The magnetization curve of the spin-1 XXZ J₁–J₂ chain with single-ion anisotropy

Each site n ∈ ℤ has a spin Sₙ of length 1 (ħ = 1), and

H = H₀ − h Sᶻ_total, with H₀ = Σₙ [SˣₙSˣₙ₊₁ + SʸₙSʸₙ₊₁ + 0.5 [SᶻₙSᶻₙ₊₁ + SᶻₙSᶻₙ₊₂ + (Sᶻₙ)²] + SˣₙSˣₙ₊₂ + SʸₙSʸₙ₊₂].

Bound M, the ground state's Sᶻ per site, for h ≥ 0.

Bounds on energies, M and h are rounded outwards (lower ones down, upper ones up). Widths come from the printed bounds.

Let e(h) be the ground-state energy per site. At h = 2.8, the translates of

K = 0.5 (Sˣ₁Sˣ₂ + Sʸ₁Sʸ₂) + 0.5 (Sˣ₂Sˣ₃ + Sʸ₂Sʸ₃) + 0.25 Sᶻ₁Sᶻ₂ + 0.25 Sᶻ₂Sᶻ₃ + Sˣ₁Sˣ₃ + Sʸ₁Sʸ₃ + 0.5 Sᶻ₁Sᶻ₃ + 0.28 (Sᶻ₁)² − 0.06 (Sᶻ₂)² + 0.28 (Sᶻ₃)² − 1.24 Sᶻ₁ − 0.32 Sᶻ₂ − 1.24 Sᶻ₃

add up to H. The lowest sectors of K begin at −2.075 for total Sᶻ = 0 (7 states), −(57 + √2306)/50 ≈ −2.1004 for 1 (6), −2.09 for 2 (3) and −1.3 for 3 (1). So e(2.8) ≥ −2.101.

Below, L ≤ e comes in the same way from clusters of up to seven spins, with optimized weights. These are separate certificates, which are not printed, and L(2.8) = −1.863 improves on the bound from K. A matrix-product state with ⟨H₀⟩ ≤ ε and magnetization m (both rounded safely) gives e ≤ U = ε − hm, rounded up. Reversing all spins shows that M ≥ 0 for h > 0. A ground state at h is a trial state at h′, so (h′ − h)M ≤ U(h) − L(h′), and the best h′ on each side gives the last column. A cluster certificate proves M = 1 for h > 4.751.

h | ε | m | U | L | proved M
0 | −1.0683 | 0 | −1.0683 | −1.14 | within ±0.17
0.4 | −1.0683 | 0 | −1.0683 | −1.151 | 0 to 0.26
0.8 | −0.9925 | 0.1666 | −1.1257 | −1.199 | 0 to 0.31
1.2 | −0.9006 | 0.25 | −1.2006 | −1.27 | 0.06 to 0.38
1.6 | −0.7722 | 0.3333 | −1.3054 | −1.372 | 0.13 to 0.46
2 | −0.7722 | 0.3333 | −1.4388 | −1.504 | 0.21 to 0.54
2.4 | −0.4078 | 0.5 | −1.6078 | −1.671 | 0.29 to 0.61
2.8 | −0.4078 | 0.5 | −1.8078 | −1.863 | 0.37 to 0.68
3.2 | 0.0995 | 0.6666 | −2.0336 | −2.089 | 0.45 to 0.75
3.6 | 0.0995 | 0.6666 | −2.3002 | −2.344 | 0.54 to 0.82
4 | 0.6068 | 0.7999 | −2.5928 | −2.626 | 0.62 to 0.89
4.4 | 0.9416 | 0.879 | −2.926 | −2.95001 | 0.75 to 0.94
4.8 | 1.5 | 1 | −3.3 | −3.3 | 1

The trial states stay at m ≈ 0 from h = 0 to 0.4, but with U − L up to 0.0827 there, M is held only loosely. The trial state at h = 0 has, averaged over n, ⟨SˣₙSˣₙ₊₁ + SʸₙSʸₙ₊₁⟩ = −0.230, ⟨SᶻₙSᶻₙ₊₁⟩ = −0.059, ⟨SˣₙSˣₙ₊₂ + SʸₙSʸₙ₊₂⟩ = −0.960, ⟨SᶻₙSᶻₙ₊₂⟩ = −0.159 and ⟨(Sᶻₙ)²⟩ = 0.461.

The trial states stay at m ≈ 1/3 (1/3 of saturation) from h = 1.6 to 2, but with U − L up to 0.0666 there, M is held only loosely. The trial state at h = 1.6 has, averaged over n, ⟨SˣₙSˣₙ₊₁ + SʸₙSʸₙ₊₁⟩ = −0.210, ⟨SᶻₙSᶻₙ₊₁⟩ = 0.060, ⟨SˣₙSˣₙ₊₂ + SʸₙSʸₙ₊₂⟩ = −0.842, ⟨SᶻₙSᶻₙ₊₂⟩ = −0.009 and ⟨(Sᶻₙ)²⟩ = 0.509.

The trial states stay at m ≈ 1/2 (1/2 of saturation) from h = 2.4 to 2.8, but with U − L up to 0.0632 there, M is held only loosely. The trial state at h = 2.4 has, averaged over n, ⟨SˣₙSˣₙ₊₁ + SʸₙSʸₙ₊₁⟩ = −0.178, ⟨SᶻₙSᶻₙ₊₁⟩ = 0.209, ⟨SˣₙSˣₙ₊₂ + SʸₙSʸₙ₊₂⟩ = −0.704, ⟨SᶻₙSᶻₙ₊₂⟩ = 0.159 and ⟨(Sᶻₙ)²⟩ = 0.580.

The trial states stay at m ≈ 2/3 (2/3 of saturation) from h = 3.2 to 3.6, but with U − L up to 0.0554 there, M is held only loosely. The trial state at h = 3.2 has, averaged over n, ⟨SˣₙSˣₙ₊₁ + SʸₙSʸₙ₊₁⟩ = −0.133, ⟨SᶻₙSᶻₙ₊₁⟩ = 0.414, ⟨SˣₙSˣₙ₊₂ + SʸₙSʸₙ₊₂⟩ = −0.515, ⟨SᶻₙSᶻₙ₊₂⟩ = 0.389 and ⟨(Sᶻₙ)²⟩ = 0.692.

At h = 2, the rows 1.2 and 2.8 give (−1.27 + 1.4388)/0.8 ≤ M ≤ (−1.4388 + 1.863)/0.8. That interval depends on the cluster as follows. The row S₁S₂S₃ beats the −2.101 of K on the same cluster, because K has simple weights in place of the optimal ones.

cluster | L(1.2) | L(2.8) | M(2) | width, as a part of saturation | time
S₁S₂S₃ | −1.52 | −2.096 | 0 to 0.83 | 83% | 0.07 s
S₁…S₄ | −1.459 | −2.073 | 0 to 0.80 | 80% | 0.1 s
S₁…S₅ | −1.313 | −1.902 | 0.15 to 0.58 | 43% | 0.6 s
S₁…S₆ | −1.3 | −1.887 | 0.17 to 0.57 | 40% | 2 s
up to 7 spins | −1.27 | −1.863 | 0.21 to 0.54 | 33% | 8 s

The rounded table can't prove an exactly flat plateau, but it limits how wide one can be. A state of magnetization M has ⟨H₀⟩ ≥ L + hM for every row of the first table. To be a ground state it must lie at or below every trial energy, which is possible only between the fields listed here for chosen values of M.

M | ⟨H₀⟩ ≥ | lowest h | highest h
0 | −1.14 | 0 | (−0.9925 + 1.14)/0.1666 ≤ 0.89
1/3 | −0.83734 | (−0.83734 + 0.9925)/(1/3 − 0.1666) ≥ 0.93 | (−0.4078 + 0.83734)/(0.5 − 1/3) ≤ 2.58
1/2 | −0.463 | (−0.463 + 0.7722)/(0.5 − 0.3333) ≥ 1.85 | (0.0995 + 0.463)/(0.6666 − 0.5) ≤ 3.38
2/3 | 0.056 | (0.056 + 0.4078)/(2/3 − 0.5) ≥ 2.78 | (0.6068 − 0.056)/(0.7999 − 2/3) ≤ 4.14